Ground state of 3 logarithmic charges on the interval (−2, 3) beside 3 fixed charges

3 classical unit charges move on the interval (−2, 3), with the pair energy −ln|x − x′|. Each also has the energy U(x) = −2 ln|x + 2| − 2 ln|x| − (3/2) ln|x − 3|, from a charge 2 fixed at −2, a charge 2 fixed at 0 and a charge 3/2 fixed at 3. Find the lowest energy E₀, and how many charges lie on each side of 0.

Bounds, including the cost of any other n, are rounded outwards (lower ones down, upper ones up). Gaps come from the printed bounds.

With the order fixed, and the number n of charges left of 0, every term is convex, so the energy lies above its tangent plane and a stationary point is that sector's minimum. Following Stieltjes, let y = Π(x − x_i). The force on x_i from the other mobile charges is y″/(2y′), and must equal U′ = −2/(x + 2) − 2/x − (3/2)/(x − 3). So (x³ − x² − 6x)y″ + (11x² − 10x − 24)y′ vanishes at all 3 zeros of y, and is a multiple of y. The leading power fixes the factor as 39x + λ, with λ still free.

Moving 39xy to the left leaves a tridiagonal eigenvalue problem for λ:
1 ↦ −39x
x ↦ −28x² − 10x − 24
x² ↦ −15x³ − 22x² − 60x
x³ ↦ −36x³ − 108x²
The leading minors of λ minus this matrix, by the three-term recursion, are
λ
λ² + 10λ − 936
λ³ + 32λ² − 2396λ − 20592
λ⁴ + 68λ³ − 2864λ² − 123048λ + 775008

The last has 4 real roots. Each gives a y with a different n, as isolating its zeros in interval arithmetic shows, so every sector is covered. Σx and E use the unrounded zeros.
λ | Σx | zeros | n | E, at least
−83.308 | −3.154 | −1.563, −1.062, −0.529 | 3 | −3.7123
−36 | 0 | −1.439, −0.799, 2.237 | 2 | −9.7855
5.661 | 2.777 | −1.233, 1.568, 2.442 | 1 | −12.124556
45.647 | 5.443 | 1.027, 1.866, 2.551 | 0 | −10.9985
Each sector attains its E, so −12.124556 ≤ E₀ ≤ −12.124555, with n = 1. Any other n costs at least 1.1 more. For n = 1, y ≈ x³ − 2.777x² − 1.113x + 4.720.

Cluster bounds, for comparison. Averaging over all subsets of m charges, E is 6/(m(m − 1)) times the mean energy of a subset in the weaker field tU, with t = (m − 1)/2. The same equation gives a subset's minimum. The last column is the gap per pair, relative to the unit coupling.
m | t | best positions | minimum | factor | lower bound | gap
2 | 1/2 | −1.222, 2.23 | −4.31683 | 3 | −12.951 | 28%